What an optimal T2′ certificate looks like

Example 1: the azide ion, in cc-pVDZ

The azide ion (N₃⁻, SMILES [N-]=[N+]=[N-], with its heavy atoms numbered from the left). Its nuclei are fixed at these points, in Å:
N1 0 0 1.159
N2 0 0 0
N3 0 0 −1.159
We keep 16 electrons in 39 localized RHF/cc-pVDZ orbitals, and freeze 6 core electrons. Filled in Hartree–Fock: 1 = sp(N1), 2 = σ(N1–N2), 3 = πx(N1–N2), 4 = πy(N1–N2), 5 = σ(N2–N3), 6 = πx(N2–N3), 7 = πy(N2–N3), 8 = sp(N3). Empty: 9 = σ*(N1–N2), 10 = πx*(N1–N2–N3), 11 = πy*(N1–N2–N3), 12 = σ*(N2–N3). Outer (empty, and beyond the valence shells): 13–21 = s, px, py, pz, dxy, dyz, dz², dxz, dx²−y² on N1; 22–30 = s, px, py, pz, dxy, dyz, dz², dxz, dx²−y² on N2; 31–39 = s, px, py, pz, dxy, dyz, dz², dxz, dx²−y² on N3.

H is the Hamiltonian in these orbitals, defined by its integrals rounded to doubles, and E₀ is its lowest singlet energy, in this finite basis and not the continuum. Energies are in millihartree, measured from the Hartree–Fock energy, rounded to −163.27327 hartree. Hartree–Fock means the solution that our iterations reach, which need not be the lowest. Bounds are proved, rounding errors included, and other numbers are only computed. The bounds are rounded outwards, and the windows between them come from the printed numbers. A solve can stop short of its optimum, usually by under 0.1 millihartree, so two solves of the same program can differ slightly.

A lower bound L comes from a semidefinite program that writes H − L as a sum of squares, plus terms that vanish at this electron number and spin. The P, Q and G conditions supply the squares O†O in which O is a sum of terms a_p a_q (P), of terms a†_p a†_q (Q), or of terms a†_p a_q and a constant (G). The T2′ condition supplies (C + u)†(C + u) + (C + v)(C + v)†, whose three-body parts cancel. Here C is a sum of cubic terms a†_p a_q a_r, and u and v are sums of single annihilators. We use the doublet part of T2′, in which C has spin ½ and is a sum of terms E_pq a_r, where E_pq = a†_p↑ a_q↑ + a†_p↓ a_q↓. The dual program minimizes the energy over one- and two-electron density matrices that give the vanishing terms a zero mean and no allowed square a negative one. No real state need have these relaxed density matrices. A square's mean is a quadratic form in its coefficients, so each condition says that this form's matrix has no negative eigenvalue. To write it, we normal-order the terms with respect to Hartree–Fock, and count distinct products of spin-orbital operators as orthonormal.

An upper bound comes from a trial state, for which we try two or more choices of orbitals and starting point, suggested by a rough solve with T2′, and keep the most promising. Apart from the bound, we compute the state's second-order perturbation correction, from a random sample of its terms if there are too many to sum. After the rough solve, each solve starts near the trial state's density matrices or from an earlier solution, so a relaxed value that hardly affects the lower bound can stay too close to the trial state's.

A selected-CI trial state of about 1 million determinants in natural orbitals gives E₀ ≤ −505.3, and second-order perturbation theory would lower its energy by 15.8. P, Q and G give E₀ ≥ −682.0, so the window between the bounds is 176.7 wide. Adding T2′ gives E₀ ≥ −527.7, a window of 22.4.

Where the energy is. The pair energy of two occupied orbitals is the mean of the terms of H that move an electron from each into the empty orbitals.
pair (a selection) | in the trial state | relaxed, with P, Q and G | relaxed, with T2′ too
1,1: sp(N1), sp(N1) | −17.7 | −28.8 | −19.5
1,4: sp(N1), πy(N1–N2) | −18.9 | −24.8 | −20.6
2,3: σ(N1–N2), πx(N1–N2) | −22.9 | −32.7 | −24.6
3,3: πx(N1–N2), πx(N1–N2) | −20.4 | −27.7 | −21.5
3,4: πx(N1–N2), πy(N1–N2) | −35.7 | −43.6 | −37.6
5,5: σ(N2–N3), σ(N2–N3) | −15.0 | −26.3 | −16.2

Where the slack is. The certificate isn't unique, since a conserved quantity such as N̂ times an annihilator can be moved between C and u and v. We move all of those out of C, which makes its coefficients traceless. A block's weight is the sum of its squared coefficients, its rank counts its orthogonal squares that weigh over 1 millihartree, and its slack is the mean of its squares in the trial state. The slacks add up to the window, apart from rounding. A spin multiplet of squares counts once in the rank, and in full in the weight. With T2′, the ranks can depend on how many squares our solver starts with, and need not be what the optimum requires. With P, Q and G alone:
block | rank | weight | slack
singlet P | 477 | 50000 | 28.90
triplet P | 373 | 100000 | 20.65
singlet Q | 21 | 2000 | 8.06
triplet Q | 2 | 210 | 1.10
singlet G | 237 | 76000 | 87.26
triplet G | 141 | 34000 | 30.59
With T2′:
block | rank | weight | slack
singlet P | 156 | 8500 | 0.35
triplet P | 87 | 5200 | 0.02
singlet Q | 1 | 58 | 0.02
triplet Q | 0 | under 1 | 0.00
singlet G | 26 | 6700 | 3.16
triplet G | 2 | 11 | 0.00
T2′ | 49 | 100000 | 18.75

Dressed annihilators. The Hartree–Fock state is annihilated by a_s if s is empty and by a†_s if s is filled. So call a_s the leading term of s, in u if s is empty and in v if it is filled. Let Z be the Gram matrix of the T2′ squares' coefficients, shared equally between the two spins, and let W be its block on the leading terms. Column s of Z W⁻¹ defines a square τ_s with the coefficient 1 on the leading term of s and 0 on the other leading terms. With no repulsion, W could be f − μ on the empty orbitals and μ − f on the filled ones, for the Fock matrix f and a Fermi level μ. The table compares them, for the valence orbitals and one outer orbital of each type. It then gives, in thousandths, the trial state's mean of the leading term's square alone (n_s or 1 − n_s, for one spin), its mean of τ_s, and the mean of τ_s at the relaxed density matrices of P, Q and G, where a negative value is a violation. We start the solver with each W_ss near |f_ss − μ|. We stop it once the bound has settled, so a W_ss that hardly affects the bound can still be well off its optimal value.
orbital (a selection) | f_ss | W_ss | leading term alone | τ_s | τ_s, relaxed
1 sp(N1) | −423 | 416 | 14.3 | 0.92 | −9.4
2 σ(N1–N2) | −1011 | 932 | 13.1 | 0.64 | −11.4
3 πx(N1–N2) | −234 | 281 | 33.8 | 1.41 | −8.1
4 πy(N1–N2) | −234 | 281 | 33.8 | 1.41 | −8.2
5 σ(N2–N3) | −1011 | 932 | 13.1 | 0.64 | −11.4
6 πx(N2–N3) | −234 | 281 | 33.8 | 1.41 | −8.2
7 πy(N2–N3) | −234 | 281 | 33.8 | 1.41 | −8.2
8 sp(N3) | −423 | 416 | 14.3 | 0.92 | −9.4
9 σ*(N1–N2) | 1288 | 690 | 12.3 | 0.56 | −5.5
10 πx*(N1–N2–N3) | 573 | 97 | 50.5 | 2.02 | −20.1
11 πy*(N1–N2–N3) | 573 | 97 | 50.5 | 2.03 | −20.0
12 σ*(N2–N3) | 1288 | 690 | 12.3 | 0.56 | −5.5
13 outer s(N1) | 1772 | 1228 | 3.6 | 0.20 | −0.3
14 outer px(N1) | 1296 | 772 | 3.9 | 0.25 | −0.6
17 outer dxy(N1) | 2374 | 1813 | 2.1 | 0.14 | −1.3

Off the diagonal:
orbitals (a selection) | f_st | W_st
1,2 (occupied) | −211 | 182
3,6 (occupied) | −164 | 131
2,5 (occupied) | −132 | 120
1,5 (occupied) | 15 | −13
22,28 (empty) | 596 | 563
29,38 (empty) | 581 | 547
31,37 (empty) | 427 | 400
34,37 (empty) | 355 | 339

Double excitations. If the state has the amplitude t on the excitation i↑ j↓ → a↑ b↓, then to first order τ_a needs the term −t E_bj a_i and τ_i the term t E_jb a_a, in order to vanish on it. First-order perturbation theory with the diagonal of f gives t = −(ai|bj)/Δ, where Δ = f_aa + f_bb − f_ii − f_jj. The trial state's counterpart is ⟨a†_a↑ a†_b↓ a_j↓ a_i↑⟩.
i,j → a,b (a selection) | (ai|bj) | Δ | first-order t | trial state | coefficient in τ_a | in τ_i
1,1 → 11,11: sp(N1), sp(N1) → πy*(N1–N2–N3), πy*(N1–N2–N3) | 41 | 1992 | −0.021 | −0.021 | 0.029 | −0.035
1,1 → 16,16: sp(N1), sp(N1) → outer pz(N1), outer pz(N1) | 60 | 3194 | −0.019 | −0.023 | 0.025 | −0.019
1,3 → 13,14: sp(N1), πx(N1–N2) → outer s(N1), outer px(N1) | 68 | 3725 | −0.018 | −0.017 | 0.021 | −0.010
2,2 → 9,9: σ(N1–N2), σ(N1–N2) → σ*(N1–N2), σ*(N1–N2) | 175 | 4598 | −0.038 | −0.041 | 0.042 | −0.041
2,4 → 9,11: σ(N1–N2), πy(N1–N2) → σ*(N1–N2), πy*(N1–N2–N3) | 111 | 3106 | −0.036 | −0.035 | 0.037 | −0.037
3,3 → 9,9: πx(N1–N2), πx(N1–N2) → σ*(N1–N2), σ*(N1–N2) | 36 | 3044 | −0.012 | −0.015 | 0.019 | −0.016
4,1 → 11,13: πy(N1–N2), sp(N1) → πy*(N1–N2–N3), outer s(N1) | −49 | 3002 | 0.016 | 0.014 | −0.018 | 0.016
4,3 → 10,11: πy(N1–N2), πx(N1–N2) → πx*(N1–N2–N3), πy*(N1–N2–N3) | 11 | 1614 | −0.007 | −0.017 | 0.015 | −0.018
4,3 → 11,10: πy(N1–N2), πx(N1–N2) → πy*(N1–N2–N3), πx*(N1–N2–N3) | 103 | 1614 | −0.064 | −0.061 | 0.077 | −0.080
4,4 → 11,11: πy(N1–N2), πy(N1–N2) → πy*(N1–N2–N3), πy*(N1–N2–N3) | 125 | 1614 | −0.077 | −0.087 | 0.101 | −0.108
4,4 → 15,15: πy(N1–N2), πy(N1–N2) → outer py(N1), outer py(N1) | 77 | 3060 | −0.025 | −0.023 | 0.030 | −0.017
4,6 → 11,10: πy(N1–N2), πx(N2–N3) → πy*(N1–N2–N3), πx*(N1–N2–N3) | −11 | 1614 | 0.007 | 0.022 | −0.032 | 0.027
6,3 → 23,10: πx(N2–N3), πx(N1–N2) → outer px(N2), πx*(N1–N2–N3) | 30 | 2308 | −0.013 | −0.016 | 0.018 | −0.010
7,4 → 11,11: πy(N2–N3), πy(N1–N2) → πy*(N1–N2–N3), πy*(N1–N2–N3) | −8 | 1614 | 0.005 | 0.030 | −0.040 | 0.031
8,8 → 12,12: sp(N3), sp(N3) → σ*(N2–N3), σ*(N2–N3) | 48 | 3422 | −0.014 | −0.019 | 0.022 | −0.024
8,8 → 31,31: sp(N3), sp(N3) → outer s(N3), outer s(N3) | 91 | 4390 | −0.021 | −0.024 | 0.026 | −0.017
8,8 → 34,31: sp(N3), sp(N3) → outer pz(N3), outer s(N3) | −58 | 3792 | 0.015 | 0.019 | −0.021 | 0.015

Other terms. These are the largest coefficients of E_pq a_r in some of the τ_s. Before each we give the integral (sr|pq), to which its product with a†_s contributes.

τ_4, led by πy(N1–N2):
p,q,r | (sr|pq) | coefficient
17,17,11: outer dxy(N1), outer dxy(N1), πy*(N1–N2–N3) | 134 | −0.16
21,21,11: outer dx²−y²(N1), outer dx²−y²(N1), πy*(N1–N2–N3) | 134 | −0.16
15,15,11: outer py(N1), outer py(N1), πy*(N1–N2–N3) | 118 | −0.16
1,1,11: sp(N1), sp(N1), πy*(N1–N2–N3) | 153 | −0.15
18,18,11: outer dyz(N1), outer dyz(N1), πy*(N1–N2–N3) | 127 | −0.14
13,13,11: outer s(N1), outer s(N1), πy*(N1–N2–N3) | 112 | −0.14
14,14,11: outer px(N1), outer px(N1), πy*(N1–N2–N3) | 99 | −0.13
19,19,11: outer dz²(N1), outer dz²(N1), πy*(N1–N2–N3) | 117 | −0.11

τ_11, led by πy*(N1–N2–N3):
p,q,r | (sr|pq) | coefficient
1,1,4: sp(N1), sp(N1), πy(N1–N2) | 153 | 0.18
8,8,7: sp(N3), sp(N3), πy(N2–N3) | 153 | 0.18
31,31,7: outer s(N3), outer s(N3), πy(N2–N3) | 112 | 0.15
13,13,4: outer s(N1), outer s(N1), πy(N1–N2) | 112 | 0.15
15,15,4: outer py(N1), outer py(N1), πy(N1–N2) | 118 | 0.14
33,33,7: outer py(N3), outer py(N3), πy(N2–N3) | 118 | 0.14
18,18,4: outer dyz(N1), outer dyz(N1), πy(N1–N2) | 127 | 0.13
36,36,7: outer dyz(N3), outer dyz(N3), πy(N2–N3) | 127 | 0.13

τ_31, led by outer s(N3):
p,q,r | (sr|pq) | coefficient
8,8,8: sp(N3), sp(N3), sp(N3) | −141 | −0.03
31,8,8: outer s(N3), sp(N3), sp(N3) | 91 | 0.03
34,8,8: outer pz(N3), sp(N3), sp(N3) | −58 | −0.02
32,6,8: outer px(N3), πx(N2–N3), sp(N3) | 68 | 0.02
33,7,8: outer py(N3), πy(N2–N3), sp(N3) | 68 | 0.02
33,11,8: outer py(N3), πy*(N1–N2–N3), sp(N3) | 57 | 0.02
32,10,8: outer px(N3), πx*(N1–N2–N3), sp(N3) | 57 | 0.02
34,12,8: outer pz(N3), σ*(N2–N3), sp(N3) | −48 | −0.02

How the squares rebuild H. The term a†_s↑ a†_p↓ a_q↓ a_r↑ has the coefficient (sr|pq) in H. The T2′ squares supply it through products of a cubic term with a single operator from u or v, which can carry any of the four indices, and through products of two cubic terms. Up to rounding, the parts in each row add up to the integral.
integral (a selection) | value | single s | single r | single p | single q | two cubic terms | P | Q and G
(1,4|1,4) | 62 | 22 | 5 | 22 | 5 | 0 | 1 | 7
(1,4|13,15) | 66 | 29 | 17 | 2 | 5 | 9 | 0 | 4
(2,9|2,9) | 175 | 38 | 32 | 38 | 32 | 5 | 3 | 26
(3,14|10,14) | 58 | 6 | 22 | −1 | 18 | 1 | 3 | 10
(5,6|5,6) | 75 | 21 | 9 | 21 | 9 | 6 | 1 | 8
(5,12|11,24) | 60 | 17 | 14 | 0 | 13 | 5 | 0 | 11
(6,10|6,10) | 125 | 28 | 10 | 28 | 10 | 29 | 1 | 19
(12,37|12,37) | 91 | −2 | 32 | −2 | 32 | 6 | 18 | 6
(31,33|31,33) | 91 | 3 | 7 | 3 | 7 | 18 | 45 | 7

Example 2: cis-diazene with its N2–N3–H4 angle at 155°, in 6-31G

The definitions and methods carry over from above, with every symbol now referring to this example.

cis-diazene (H₂N₂, SMILES [H]/N=N\[H], with its heavy atoms numbered from the left), with its N2–N3–H4 angle set to 155°. Its nuclei are fixed at these points, in Å:
H1 −0.263 −1.382 0
N2 −0.518 −0.368 0
N3 0.362 0.454 0
H4 1.355 0.779 0
We keep 12 electrons in 20 localized RHF/6-31G orbitals, and freeze 4 core electrons. Filled in Hartree–Fock: 1 = σ(H1–N2), 2 = sp(N2), 3 = σ(N2–N3), 4 = πz(N2–N3), 5 = sp(N3), 6 = σ(N3–H4). Empty: 7 = σ*(H1–N2), 8 = σ*(N2–N3), 9 = πz*(N2–N3), 10 = σ*(N3–H4). Outer (empty, and beyond the valence shells): 11 = s on H1; 12–15 = s, px, py, pz on N2; 16–19 = s, px, py, pz on N3; 20 = s on H4.

Energies are in millihartree, measured from the Hartree–Fock energy, rounded to −109.86960 hartree.

A selected-CI trial state of about 500,000 determinants in localized orbitals gives E₀ ≤ −246.3, and second-order perturbation theory would lower its energy by 0.75. P, Q and G give E₀ ≥ −314.8, so the window between the bounds is 68.5 wide. Adding T2′ gives E₀ ≥ −249.2, a window of 2.9.

Where the energy is.
pair (a selection) | in the trial state | relaxed, with P, Q and G | relaxed, with T2′ too
1,1: σ(H1–N2), σ(H1–N2) | −20.5 | −26.6 | −20.7
2,2: sp(N2), sp(N2) | −13.5 | −19.6 | −13.8
2,4: sp(N2), πz(N2–N3) | −13.3 | −16.6 | −13.5
3,3: σ(N2–N3), σ(N2–N3) | −12.4 | −18.2 | −12.7
3,4: σ(N2–N3), πz(N2–N3) | −26.0 | −30.9 | −26.3
4,4: πz(N2–N3), πz(N2–N3) | −33.2 | −35.1 | −33.3
4,5: πz(N2–N3), sp(N3) | −13.5 | −16.3 | −13.7
4,6: πz(N2–N3), σ(N3–H4) | −10.2 | −13.7 | −10.3
5,5: sp(N3), sp(N3) | −11.5 | −15.3 | −11.8
5,6: sp(N3), σ(N3–H4) | −11.6 | −14.5 | −11.8
6,6: σ(N3–H4), σ(N3–H4) | −18.9 | −25.4 | −19.1

Where the slack is. With P, Q and G alone:
block | rank | weight | slack
singlet P | 103 | 10000 | 6.23
triplet P | 75 | 19000 | 5.98
singlet Q | 16 | 1800 | 5.99
triplet Q | 4 | 840 | 3.33
singlet G | 90 | 22000 | 34.72
triplet G | 54 | 9500 | 12.19
With T2′:
block | rank | weight | slack
singlet P | 48 | 4800 | 0.06
triplet P | 34 | 3000 | 0.01
singlet Q | 2 | 220 | 0.05
triplet Q | 0 | under 1 | 0.00
singlet G | 11 | 1800 | 0.41
triplet G | 8 | 240 | 0.01
T2′ | 21 | 28000 | 2.34

Dressed annihilators. Here W is nearly singular, so in forming the τ_s we don't count the leading term of 9.
orbital (a selection) | f_ss | W_ss | leading term alone | τ_s | τ_s, relaxed
1 σ(H1–N2) | −833 | 531 | 15.8 | 0.26 | −1.9
2 sp(N2) | −581 | 260 | 17.2 | 0.79 | 4.1
3 σ(N2–N3) | −1193 | 829 | 12.9 | 0.17 | −8.0
4 πz(N2–N3) | −520 | 282 | 48.8 | 0.56 | −15.5
5 sp(N3) | −479 | 161 | 17.3 | 0.94 | 16.8
6 σ(N3–H4) | −908 | 603 | 14.9 | 0.22 | −6.6
7 σ*(H1–N2) | 538 | 370 | 17.8 | 0.25 | −7.0
8 σ*(N2–N3) | 884 | 630 | 13.4 | 0.19 | −7.4
9 πz*(N2–N3) | 199 | 25 | 50.6 | – | –
10 σ*(N3–H4) | 516 | 347 | 15.4 | 0.26 | −3.9
11 outer s(H1) | 862 | 717 | 1.4 | 0.04 | 0.2
12 outer s(N2) | 1307 | 1111 | 3.0 | 0.04 | −0.5
13 outer px(N2) | 921 | 744 | 5.2 | 0.06 | −0.7

Off the diagonal:
orbitals (a selection) | f_st | W_st
1,2 (occupied) | −176 | 158
1,3 (occupied) | −170 | 152
3,6 (occupied) | −162 | 145
2,3 (occupied) | −155 | 137
7,11 (empty) | −377 | −310
10,20 (empty) | 362 | 289
8,10 (empty) | 213 | 182
12,16 (empty) | −182 | −174

Double excitations.
i,j → a,b (a selection) | (ai|bj) | Δ | first-order t | trial state | coefficient in τ_a | in τ_i
1,1 → 7,7: σ(H1–N2), σ(H1–N2) → σ*(H1–N2), σ*(H1–N2) | 174 | 2742 | −0.063 | −0.087 | 0.073 | −0.084
1,1 → 11,11: σ(H1–N2), σ(H1–N2) → outer s(H1), outer s(H1) | 75 | 3390 | −0.022 | −0.024 | 0.022 | −0.016
1,2 → 7,13: σ(H1–N2), sp(N2) → σ*(H1–N2), outer px(N2) | −56 | 2873 | 0.019 | 0.021 | −0.021 | 0.021
1,4 → 7,9: σ(H1–N2), πz(N2–N3) → σ*(H1–N2), πz*(N2–N3) | −53 | 2090 | 0.025 | 0.023 | −0.019 | 0.022
2,2 → 7,7: sp(N2), sp(N2) → σ*(H1–N2), σ*(H1–N2) | 34 | 2238 | −0.015 | −0.021 | 0.023 | −0.027
2,2 → 9,9: sp(N2), sp(N2) → πz*(N2–N3), πz*(N2–N3) | 48 | 1560 | −0.031 | −0.046 | – | −0.082
2,2 → 12,13: sp(N2), sp(N2) → outer s(N2), outer px(N2) | −64 | 3390 | 0.019 | 0.023 | −0.025 | 0.003
2,2 → 13,13: sp(N2), sp(N2) → outer px(N2), outer px(N2) | 83 | 3004 | −0.028 | −0.034 | 0.036 | −0.018
2,5 → 9,9: sp(N2), sp(N3) → πz*(N2–N3), πz*(N2–N3) | −7 | 1458 | 0.005 | 0.034 | – | 0.047
3,3 → 8,8: σ(N2–N3), σ(N2–N3) → σ*(N2–N3), σ*(N2–N3) | 184 | 4154 | −0.044 | −0.052 | 0.049 | −0.053
3,4 → 8,9: σ(N2–N3), πz(N2–N3) → σ*(N2–N3), πz*(N2–N3) | 139 | 2796 | −0.050 | −0.050 | 0.051 | −0.055
4,3 → 8,9: πz(N2–N3), σ(N2–N3) → σ*(N2–N3), πz*(N2–N3) | 29 | 2796 | −0.010 | −0.021 | 0.012 | −0.020
4,4 → 9,9: πz(N2–N3), πz(N2–N3) → πz*(N2–N3), πz*(N2–N3) | 178 | 1438 | −0.124 | −0.169 | – | −0.174
4,6 → 9,10: πz(N2–N3), σ(N3–H4) → πz*(N2–N3), σ*(N3–H4) | −50 | 2143 | 0.023 | 0.022 | – | 0.023
5,4 → 7,9: sp(N3), πz(N2–N3) → σ*(H1–N2), πz*(N2–N3) | 38 | 1736 | −0.022 | −0.025 | 0.032 | −0.033
5,5 → 9,9: sp(N3), sp(N3) → πz*(N2–N3), πz*(N2–N3) | 29 | 1356 | −0.021 | −0.039 | – | −0.079
5,5 → 18,18: sp(N3), sp(N3) → outer py(N3), outer py(N3) | 100 | 2850 | −0.035 | −0.041 | 0.044 | −0.012
6,5 → 10,18: σ(N3–H4), sp(N3) → σ*(N3–H4), outer py(N3) | −70 | 2849 | 0.025 | 0.026 | −0.025 | 0.023
6,6 → 10,10: σ(N3–H4), σ(N3–H4) → σ*(N3–H4), σ*(N3–H4) | 164 | 2848 | −0.058 | −0.079 | 0.063 | −0.071

Other terms.

τ_1, led by σ(H1–N2):
p,q,r | (sr|pq) | coefficient
11,11,1: outer s(H1), outer s(H1), σ(H1–N2) | 509 | −0.21
11,11,7: outer s(H1), outer s(H1), σ*(H1–N2) | 97 | −0.16
11,7,11: outer s(H1), σ*(H1–N2), outer s(H1) | 72 | −0.15
11,7,7: outer s(H1), σ*(H1–N2), σ*(H1–N2) | −21 | 0.10
7,11,1: σ*(H1–N2), outer s(H1), σ(H1–N2) | −140 | 0.09
7,7,1: σ*(H1–N2), σ*(H1–N2), σ(H1–N2) | 668 | −0.09
1,7,7: σ(H1–N2), σ*(H1–N2), σ*(H1–N2) | 174 | −0.08
1,1,1: σ(H1–N2), σ(H1–N2), σ(H1–N2) | 754 | −0.07

τ_4, led by πz(N2–N3):
p,q,r | (sr|pq) | coefficient
2,2,9: sp(N2), sp(N2), πz*(N2–N3) | 161 | −0.21
19,19,9: outer pz(N3), outer pz(N3), πz*(N2–N3) | −119 | 0.19
15,15,9: outer pz(N2), outer pz(N2), πz*(N2–N3) | 119 | −0.19
5,5,9: sp(N3), sp(N3), πz*(N2–N3) | −142 | 0.18
4,9,9: πz(N2–N3), πz*(N2–N3), πz*(N2–N3) | 178 | −0.17
6,6,9: σ(N3–H4), σ(N3–H4), πz*(N2–N3) | −153 | 0.16
18,18,9: outer py(N3), outer py(N3), πz*(N2–N3) | −104 | 0.15
1,1,9: σ(H1–N2), σ(H1–N2), πz*(N2–N3) | 134 | −0.15

τ_6, led by σ(N3–H4):
p,q,r | (sr|pq) | coefficient
20,20,10: outer s(H4), outer s(H4), σ*(N3–H4) | −89 | 0.15
20,20,6: outer s(H4), outer s(H4), σ(N3–H4) | 487 | −0.15
20,10,20: outer s(H4), σ*(N3–H4), outer s(H4) | −69 | 0.14
10,10,6: σ*(N3–H4), σ*(N3–H4), σ(N3–H4) | 669 | −0.10
20,10,10: outer s(H4), σ*(N3–H4), σ*(N3–H4) | −24 | 0.10
6,6,6: σ(N3–H4), σ(N3–H4), σ(N3–H4) | 757 | −0.07
6,10,10: σ(N3–H4), σ*(N3–H4), σ*(N3–H4) | 164 | −0.07
10,10,10: σ*(N3–H4), σ*(N3–H4), σ*(N3–H4) | 4 | 0.07

How the squares rebuild H.
integral (a selection) | value | single s | single r | single p | single q | two cubic terms | P | Q and G
(1,11|7,11) | 72 | 15 | 19 | −1 | 23 | −3 | 19 | 0
(3,4|3,4) | 65 | 16 | 7 | 16 | 7 | 6 | 0 | 12
(3,4|8,9) | 49 | 11 | 13 | 16 | 2 | 7 | 0 | 0
(3,8|3,8) | 184 | 41 | 33 | 41 | 33 | 0 | 1 | 34
(4,9|4,9) | 178 | 52 | 5 | 52 | 5 | 36 | 1 | 27
(4,9|15,9) | −74 | −17 | 0 | −27 | 0 | −15 | 0 | −16
(5,6|5,6) | 48 | 3 | 8 | 3 | 8 | −4 | 1 | 29
(7,11|7,11) | 87 | −2 | −4 | −2 | −4 | −9 | 105 | 1
(10,20|10,20) | 96 | −2 | 1 | −2 | 1 | −6 | 102 | 1